Choosing N-representability conditions beyond P, Q and G: 8 electrons in 7 orbitals of VHO₂ with its V–H bond stretched to 3.45 Å

VHO₂, trigonal planar at the metal, with its V–H bond stretched from 1.68 to 3.45 Å. It lies in the yz plane. Bond lengths in Å: V–O3, V–O4 1.61. We keep 8 electrons in 7 localized RHF/def2-SVP orbitals, and freeze the other 32. Filled in the mean field: 1 = p(O3), 2 = πx(V–O3), 3 = πx(V–O4), 4 = σ(V–H). Empty: 5 = dxz(V), 6 = σ*(O3–V–O4), 7 = σ*(V–H).

H = Σ h_pq E_pq + ½ Σ (pq|rs)(E_pq E_rs − δ_qr E_ps), where E_pq = a_p†a_q + b_p†b_q, and a and b annihilate up and down electrons. Our bounds are for this finite model, defined by these rounded integrals, with h_pq = h_qp, (pq|rs) = (qp|rs) = (rs|pq) and all others zero. Repulsion integrals under 10 were replaced by their mean field. All energies are in millihartree.
h11 = −3168, h22 = −3126, h33 = −2481, h44 = −1734, h55 = −2680, h66 = −2672, h77 = −2166, h14 = 153, h17 = −116, h23 = 23, h25 = −94, h26 = −142, h35 = 106, h36 = −167, h47 = −341, h56 = −118
(11|11) = 668, (11|22) = 565, (11|33) = 229, (11|44) = 173, (11|55) = 348, (11|66) = 381, (11|77) = 277, (22|22) = 584, (22|33) = 250, (22|44) = 180, (22|55) = 393, (22|66) = 421, (22|77) = 287, (33|33) = 584, (33|44) = 180, (33|55) = 393, (33|66) = 421, (33|77) = 287, (44|44) = 354, (44|55) = 240, (44|66) = 220, (44|77) = 297, (55|55) = 599, (55|66) = 525, (55|77) = 380, (66|66) = 538, (66|77) = 359, (77|77) = 344
(12|12) = 27, (17|17) = 40, (25|25) = 52, (26|26) = 104, (35|35) = 52, (36|36) = 104, (47|47) = 116, (56|56) = 38, (57|57) = 13
(11|14) = −28, (11|17) = 93, (11|25) = 73, (11|26) = 111, (11|35) = −27, (11|36) = 48, (11|47) = 61, (11|56) = 59, (22|14) = −28, (22|17) = 59, (22|25) = 57, (22|26) = 92, (22|35) = −35, (22|36) = 60, (22|47) = 72, (22|56) = 62, (33|14) = −22, (33|17) = −34, (33|25) = −35, (33|26) = −60, (33|35) = 57, (33|36) = −92, (33|47) = 72, (33|56) = −62, (44|14) = 12, (44|17) = −24, (44|25) = −20, (44|26) = −28, (44|35) = −20, (44|36) = 28, (44|47) = −71, (55|14) = −37, (55|17) = −39, (55|23) = −19, (55|25) = −72, (55|26) = −85, (55|35) = −72, (55|36) = 85, (55|47) = 124, (66|14) = −35, (66|17) = −21, (66|23) = −20, (66|25) = −36, (66|26) = −62, (66|35) = −36, (66|36) = 62, (66|47) = 111, (77|14) = −13, (77|17) = −28, (77|23) = −12, (77|25) = −33, (77|26) = −44, (77|35) = −33, (77|36) = 44, (77|47) = 15
(12|16) = 10, (14|47) = −23, (17|25) = 36, (17|26) = 52, (17|56) = 17, (23|26) = 14, (23|36) = −14, (25|26) = 67, (25|35) = 16, (25|36) = −16, (25|47) = −19, (25|56) = 11, (26|35) = 16, (26|36) = −23, (26|47) = −26, (26|56) = 25, (35|36) = −67, (35|47) = −19, (35|56) = −11, (36|47) = 26, (36|56) = 25

How cheaply can we bound the energy E of the lowest singlet to within 1.5? The variational 2-RDM (two-electron reduced density matrix) lower bound, or bootstrap, is a semidefinite program. Its unknowns are the one- and two-body moments (expectation values), and it minimizes ⟨H⟩ under conditions that the true state meets. The moments that it finds, the minimizer, need not be those of any state. They can be taken real, and averaged over spin rotations and the changes of orbitals' signs that leave H unchanged. We start with the sum rules ⟨N⟩ = 8, ⟨E_pq N⟩ = 8⟨E_pq⟩ and ⟨S²⟩ = 0, and with ⟨O†O⟩ ≥ 0 for every O that removes two electrons (the P condition), adds two (Q) or moves one (G). At each step we try further conditions, going on to larger ones, up to a limit, if none gains much. We shortlist them by their results, and from that list keep the cheapest that meets the target, or else the cheapest that gains at least half as much as the best.

For orbital 1, say, α1 = a1†a1, β1 = b1†b1, α1′ = 1 − α1, n1 = E11, m1 = 2 − n1, S1 is its spin, and z1, s1 and d1 project on zero, single and double occupation. A configuration lists the number of electrons in each orbital. The upper bound comes from a trial state, here the lowest singlet eigenvector, at −12703.37. Its main configurations, with their weights rounded down, are 2222000 78.8%, 2220002 7.6%, 2202110 1.7%, 2022110 1.5%, 2202020 1.3%, 2022020 1.1%. Numbers are computed in floating point unless they are called proved. Proved bounds are rounded outwards. Unproved energies and gains can be off by 1 in their last digit, as we round them so that they add up. Working uses the printed numbers, an expectation value given without working uses the unrounded moments, and a 0 may be a small number rounded.

Step 1. P, Q and G give −12716.43, which leaves a gap of 13.06. We show a few of the moments, rounded, in units of 10⁻³. We mostly pick ones that differ a lot from the trial state's, or that a test below depends on.
moment | meaning | trial state | minimizer
n5 | electrons in dxz(V) | 94 | 365
m1n7 | holes in p(O3) times electrons in σ*(V–H) | 32 | 49
m4n7 | holes in σ(V–H) times electrons in σ*(V–H) | 349 | 417
n6n7 | electrons in σ*(O3–V–O4) times electrons in σ*(V–H) | 37 | 88
S4·S5 | spin correlation of σ(V–H) and dxz(V) | 0 | −192
E71 | an electron from p(O3) to σ*(V–H) | −15 | −20
E74 | an electron from σ(V–H) to σ*(V–H) | 71 | −42
Against the trial state, the minimizer changes the terms of H that move no electrons by +20.4. Among the others, it saves most on moving an electron from σ(V–H) to σ*(V–H) (−25.1).

To find the numbered tests, we scan thousands of simple inequalities at the minimizer, and pick a few that it breaks, favouring short ones with a large estimated gain. For contrast, we sometimes add one that it meets.

(1) X = m1 + m4 − n7, or 4 less the electrons in p(O3), σ(V–H) and σ*(V–H), takes integer values, so X² ≥ X.
⟨X⟩ = ⟨m1 + m4 − n7⟩ = 40 + 430 − 216 = 254
⟨X²⟩ = ⟨m1 + m4 + n7 + 2 z1 + 2 z4 + 2 d7 + 2 m1m4 − 2 m1n7 − 2 m4n7⟩ = 40 + 430 + 216 + 2(3) + 2(91) + 2(87) + 2(22) − 2(49) − 2(417) = 160
⟨½X(X − 1)⟩ = ½(160) − ½(254) = −47, which is impossible. The trial state gives 0.1.

(2) An odd number of electrons in σ*(O3–V–O4) and σ*(V–H) leaves a net spin. With Y = 2 m4 + n6 − n7 − 1 and T = S6 − S7, Y + 2Tz is odd, so its square is at least 1, and averaging over rotations gives 3Y² + 4T² ≥ 3.
⟨Y²⟩ = ⟨1 − n6 + 3 n7 + 8 z4 + 2 d6 + 2 d7 + 4 m4n6 − 4 m4n7 − 2 n6n7⟩ = 1000 − 127 + 3(216) + 8(91) + 2(45) + 2(87) + 4(14) − 4(417) − 2(88) = 725
⟨T²⟩ = ⟨¾ s6 + ¾ s7 − 2 S6·S7⟩ = ¾(38) + ¾(43) − 2(8) ≈ 45
⟨3Y² + 4T² − 3⟩ = 3(725) + 4(45) − 3000 = −645, which is impossible. The trial state gives 322.

(3) Let T = S4 + S5 + S6, the spin of σ(V–H), dxz(V) and σ*(O3–V–O4), and X = s5 − s4 − s6. If just 5 is singly occupied, X = 1 and a spin is left over, so T² ≥ ¾. Otherwise X ≤ 0. So T² ≥ ¾X.
⟨T² − ¾X⟩ = ⟨(3/2) s4 + (3/2) s6 + 2 S4·S5 + 2 S4·S6 + 2 S5·S6⟩ = (3/2)(249) + (3/2)(38) + 2(−192) + 2(1) + 2(−19) = 10.5, so it holds. The trial state gives 51.

Erdahl's T1 condition is ⟨O†O + OO†⟩ ≥ 0 for any sum O of products of three annihilators. The three-body terms cancel. T2 is like T1, but for products of a creator followed by two annihilators. Braces limit O to some orbitals. Three sets in braces give the orbitals for each of O's three factors. Doublet or quartet limits O to that spin. We can ask that a few orbitals have a positive reduced density matrix, with only the electron numbers and spins that the other orbitals can complete. Its higher moments are new unknowns, shared with any other condition on those orbitals.
A condition's cost is its number of Lagrange multipliers: one for an equation or inequality, and r(r + 1)/2 for each spin block with r rows, which makes 3724 for P, Q and G. Its least eigenvalue is that of its matrix at the current minimizer, in the moments' units, with a row for each distinct product of operators. Its gain is the rise in the bound when we add it and solve again. A density matrix has a row for each allowed state. Higher moments are chosen to make the least eigenvalue as large as possible, even where kept conditions share them.
To search for good orbitals for a type of condition, we estimate the gains of many choices, solve with up to three of the most promising, and list the best. Other candidates may just take the orbitals of a numbered test. In all we solve with 18 conditions, and list 8.
condition | cost | least eigenvalue | gain
(1) alone | 1 | – | 1.20
T2 on {4,5} | 39 | −3.7 | 0.03
quartet T2 on {4,5,7} | 45 | −23 | 0.89
density matrix of {1,4,7} | 105 | −1.4 | 1.93
T1 on {5,6}{2,5,6}{3,5,6} | 115 | −19 | 3.21
(2) for every choice of orbitals | 210 | – | 0.74
quartet T1 on {2,3,4,5,6,7} | 210 | −18 | 2.44
T1 on {2,3,5,6} | 220 | −20 | 3.49
We keep the density matrix of {1,4,7}, and the gap falls to 11.13.

Step 2. The unit is now 10⁻⁴.
moment | meaning | trial state | minimizer
n5 | electrons in dxz(V) | 936 | 2372
n6n7 | electrons in σ*(O3–V–O4) times electrons in σ*(V–H) | 371 | 953
S3·S4 | spin correlation of πx(V–O4) and σ(V–H) | 1 | 98
S4·S5 | spin correlation of σ(V–H) and dxz(V) | −1 | −869
E74 | an electron from σ(V–H) to σ*(V–H) | 708 | 226
With K = n5 + n6 + n7 electrons excited, ⟨K(K − 1)⟩/⟨K⟩ would be 1 for double excitations alone. It is 1.16 in the trial state and 1.51 in the minimizer, whose excitations come in larger bunches.

(4) The spin of σ(V–H) can couple to πx(V–O4) only while that holds one electron, and S3·S4 is −¾ in a singlet and ¼ in a triplet. So S3·S4 ≤ ¼ s3.
⟨¼ s3 − S3·S4⟩ = ¼(191) − 98 ≈ −50, which is impossible. The trial state gives 39.

(5) This tests the spins and occupations of σ(V–H), σ*(O3–V–O4) and σ*(V–H) with the T2 operators u = a6†a4a7 and v = b6†b4a7, writing (u,v) for ⟨u†v + vu†⟩.
(u,u) = ⟨α4α6′α7 + α4′α6α7′⟩ = ⟨½ n7 + ¼ m4n6 − ¼ m4n7 − ¼ n6n7 − ⅓ S4·S6 + ⅓ S4·S7 − ⅓ S6·S7⟩ = ½(2257) + ¼(124) − ¼(3976) − ¼(953) − ⅓(6) + ⅓(−72) − ⅓(130) ≈ −142, which is already impossible
(v,v) = ⟨β4β6′α7 + β4′β6α7′⟩ = ⟨½ n7 + ¼ m4n6 − ¼ m4n7 − ¼ n6n7 − ⅓ S4·S6 − ⅓ S4·S7 + ⅓ S6·S7⟩ = ½(2257) + ¼(124) − ¼(3976) − ¼(953) − ⅓(6) − ⅓(−72) + ⅓(130) ≈ −7.4, which is already impossible
(u,v) = ⟨a4†b6†b4a6⟩ = ⟨−⅔ S4·S6⟩ = −⅔(6) = −4
For O = 5u − v, (O,O) = 25(−142) + (−7.4) − 10(−4) ≈ −3517, which is impossible. The trial state gives 2499.

(6) X = m4 + n6 − n7 takes integer values, so X² ≥ X.
⟨X⟩ = ⟨m4 + n6 − n7⟩ = 2980 + 1231 − 2257 = 1954
⟨X²⟩ = ⟨m4 + n6 + n7 + 2 z4 + 2 d6 + 2 d7 + 2 m4n6 − 2 m4n7 − 2 n6n7⟩ = 2980 + 1231 + 2257 + 2(955) + 2(436) + 2(882) + 2(124) − 2(3976) − 2(953) = 1404
⟨½X(X − 1)⟩ = ½(1404) − ½(1954) = −275, which is impossible. The trial state gives 445. Mixing in 275/720 ≈ 38% of the trial state would repair it, so alone it can close at most that much of the gap.

We solve with 20 conditions, and list 10.
condition | cost | least eigenvalue | gain
(6) alone | 1 | – | 0.22
density matrix of {3,4} | 15 | −25 | 0.06
T2 on {4,5} | 39 | −44 | 0.07
(4) for every choice of orbitals | 42 | – | 0.07
T1 on {2}{5,6}{3,5,6} | 42 | −102 | 1.07
quartet T2 on {4,5,7} | 45 | −149 | 0.41
density matrix of {4,6,7} | 105 | −14 | 0.80
quartet T1 on {1,2,3,4,5,6} | 210 | −108 | 1.63
(5) for every choice of orbitals | 210 | – | 0.46
T1 on {2,3,5,6} | 220 | −127 | 2.09
We keep T1 on {2}{5,6}{3,5,6}, and the gap falls to 10.06.

Step 3.
moment | meaning | trial state | minimizer
n5 | electrons in dxz(V) | 936 | 2007
n5n7 | electrons in dxz(V) times electrons in σ*(V–H) | 263 | 1357
S4·S5 | spin correlation of σ(V–H) and dxz(V) | −1 | −671
E71 | an electron from p(O3) to σ*(V–H) | −149 | −216
E74 | an electron from σ(V–H) to σ*(V–H) | 708 | 351
⟨K(K − 1)⟩/⟨K⟩ is 1.55, against 1.16 in the trial state.

(7) An odd number of electrons in σ(V–H), dxz(V), σ*(O3–V–O4) and σ*(V–H) leaves a net spin. With Y = m4 + n5 + n6 − n7 − 1 and T = S4 + S5 + S6 − S7, Y + 2Tz is odd, so 3Y² + 4T² ≥ 3.
⟨Y²⟩ = ⟨1 − m4 − n5 − n6 + 3 n7 + 2 z4 + 2 d5 + 2 d6 + 2 d7 + 2 m4n5 + 2 m4n6 − 2 m4n7 + 2 n5n6 − 2 n5n7 − 2 n6n7⟩ = 8587
⟨T²⟩ = ⟨¾ s4 + ¾ s5 + ¾ s6 + ¾ s7 + 2 S4·S5 + 2 S4·S6 − 2 S4·S7 + 2 S5·S6 − 2 S5·S7 − 2 S6·S7⟩ = 496
⟨3Y² + 4T² − 3⟩ = 3(8587) + 4(496) − 30000 = −2255, which is impossible. The trial state gives 3667. So alone it can close at most 2255/5922 ≈ 38% of the gap.

T2′ extends T2 by letting each of its two squares add its own single annihilators, on any of the same orbitals, to O.
We solve with 38 conditions, and list 12. From a long list like this one we also drop some at random, but never the best of all.
condition | cost | least eigenvalue | gain
(7) alone | 1 | – | 0.08
T2 on {4,5} | 39 | −30 | 0.04
quartet T2 on {4,5,7} | 45 | −121 | 0.28
quartet T1 on {2,3,4,5,6} | 55 | −104 | 0.63
T2′ on {4,5} | 81 | −30 | 0.04
T1 on {2,3}{4,5}{4,6} | 126 | −102 | 0.60
T1 on {2,3,5,6} | 220 | −74 | 1.02
quartet T1 | 630 | −128 | 1.55
quartet T2 on {1,3,4,6,7}†{2,4,5,6}{3,4,5,6} | 1275 | −143 | 1.39
density matrices of {2,3,5,6} and {3,4,5,7} | 1804 | −8.2 | 2.83
T1 on {1,2,3,5,6,7} | 2695 | −152 | 2.56
quartet T2 on {2,3,5,6}†{1,3,5,6,7}{2,3,4,5,6,7} | 3240 | −170 | 2.74
We keep quartet T1, and the gap falls to 8.51.

Step 4.
moment | meaning | trial state | minimizer
n5 | electrons in dxz(V) | 936 | 1840
m4n7 | holes in σ(V–H) times electrons in σ*(V–H) | 3491 | 3921
n6n7 | electrons in σ*(O3–V–O4) times electrons in σ*(V–H) | 371 | 741
S4·S5 | spin correlation of σ(V–H) and dxz(V) | −1 | −480
E74 | an electron from σ(V–H) to σ*(V–H) | 708 | 356
Against the trial state, the minimizer changes the terms of H that move no electrons by +20.8. Among the others, it saves most on moving an electron from σ(V–H) to σ*(V–H) (−9.7), then an electron from p(O3) to σ*(V–H) (−4.2), then an electron from πx(V–O4) to dxz(V) (−3.5).
⟨K(K − 1)⟩/⟨K⟩ is 1.45, against 1.16 in the trial state.

(8) This tests the amplitude for moving two electrons from p(O3) and σ*(O3–V–O4) to πx(V–O3) and σ*(V–H) with the T2 operators u = b6†a4a7 and v = b2†a1a4.
(u,u) = ⟨α4β6′α7 + α4′β6α7′⟩ = ⟨½ n7 + ¼ m4n6 − ¼ m4n7 − ¼ n6n7 + ⅓ S4·S6 + ⅓ S4·S7 + ⅓ S6·S7⟩ = ½(2249) + ¼(291) − ¼(3921) − ¼(741) + ⅓(−17) + ⅓(−59) + ⅓(−57) ≈ −12.6, which is already impossible
(v,v) = ⟨α1β2′α4 + α1′β2α4′⟩ = ⟨½ m2 − ¼ m1m2 + ¼ m1m4 − ¼ m2m4 + ⅓ S1·S2 + ⅓ S1·S4 + ⅓ S2·S4⟩ = ½(1281) − ¼(314) + ¼(287) − ¼(144) + ⅓(12) + ⅓(−37) + ⅓(13) ≈ 594
(u,v) = ⟨a7†b2†b6a1⟩ = ⟨⅙ E21E76 + ⅓ E71E26⟩ = ⅙(−231) + ⅓(527) ≈ 137
For O = 4u − v, (O,O) = 16(−12.6) + 594 − 8(137) ≈ −704, which is impossible. The trial state gives 1110.

We solve with 14 conditions, and list 11.
condition | cost | least eigenvalue | gain
(8) with any coefficients | 3 | −42 | 0.08
T2 on {2,6}†{4}{1,7} | 46 | −47 | 0.10
density matrix of {2,3,5,6} | 902 | −3.4 | 1.90
density matrices of {2,3,5,6} and {3,4,5,7} | 1804 | −3.4 | 2.17
density matrices of {1,2,3,6} and {2,3,5,6} | 1804 | −3.4 | 1.93
T1 on {2,5,6,7}{1,3,5,6,7}{2,3,5,6,7} | 2290 | −107 | 1.51
T1 on {1,2,3,5,6,7} | 2695 | −108 | 1.57
quartet T2 on {2,3,5,6}†{1,3,4,5,6,7}{2,3,4,5,6,7} | 3570 | −94 | 1.82
all of T1 | 6958 | −179 | 2.20
T2′ on {1,2,3,4,5,6,7}†{2,3,5,6}{1,2,3,5,6} | 19138 | −229 | 2.07
T2 on {1,2,3,4,5,6,7}†{2,3,5,6}{1,2,4,5,6,7} | 45402 | −221 | 4.40
We keep all of T1, and the gap falls to 6.31.

Step 5.
moment | meaning | trial state | minimizer
m4 | holes in σ(V–H) | 1811 | 2466
n5 | electrons in dxz(V) | 936 | 1635
S4·S5 | spin correlation of σ(V–H) and dxz(V) | −1 | −358
E71 | an electron from p(O3) to σ*(V–H) | −149 | −134
E74 | an electron from σ(V–H) to σ*(V–H) | 708 | 427

condition | cost | least eigenvalue | gain
quartet T2 | 10878 | −49 | 0.62
T2 on {1,2,3,4,5,6,7}†{2,3,5,6}{1,2,4,5,6,7} | 45402 | −79 | 2.37
We keep T2 on {1,2,3,4,5,6,7}†{2,3,5,6}{1,2,4,5,6,7}, and the gap falls to 3.94.

We stop here, as the conditions have grown too costly.

These five additions cost 53137, and fall short of the target. Leaving out each addition in turn would lose 0.12, 0.00, 0.00, 0.17 and 2.37. For comparison, P, Q and G would leave 6.45 with all of T1 at a cost of 6958, or 1.32 with all of T2′ at a cost of 74781.

For the conditions that we kept, the Lagrange multipliers write H as a constant plus terms with nonnegative expectation values (a sum-of-squares certificate, too long to print). Rounding them and the trial state, checking in exact arithmetic and rounding the result outwards proves −12707.31 ≤ E ≤ −12703.36.
Evaluating the certificate in the trial state shows where the remaining gap is, rounded so as to add up: 0.42 in Q, 1.98 in G, 0.07 in the density matrix of {1,4,7}, 0.02 in quartet T1, 0.25 in all of T1 and 1.20 in T2 on {1,2,3,4,5,6,7}†{2,3,5,6}{1,2,4,5,6,7}. The other conditions have under 0.01 each.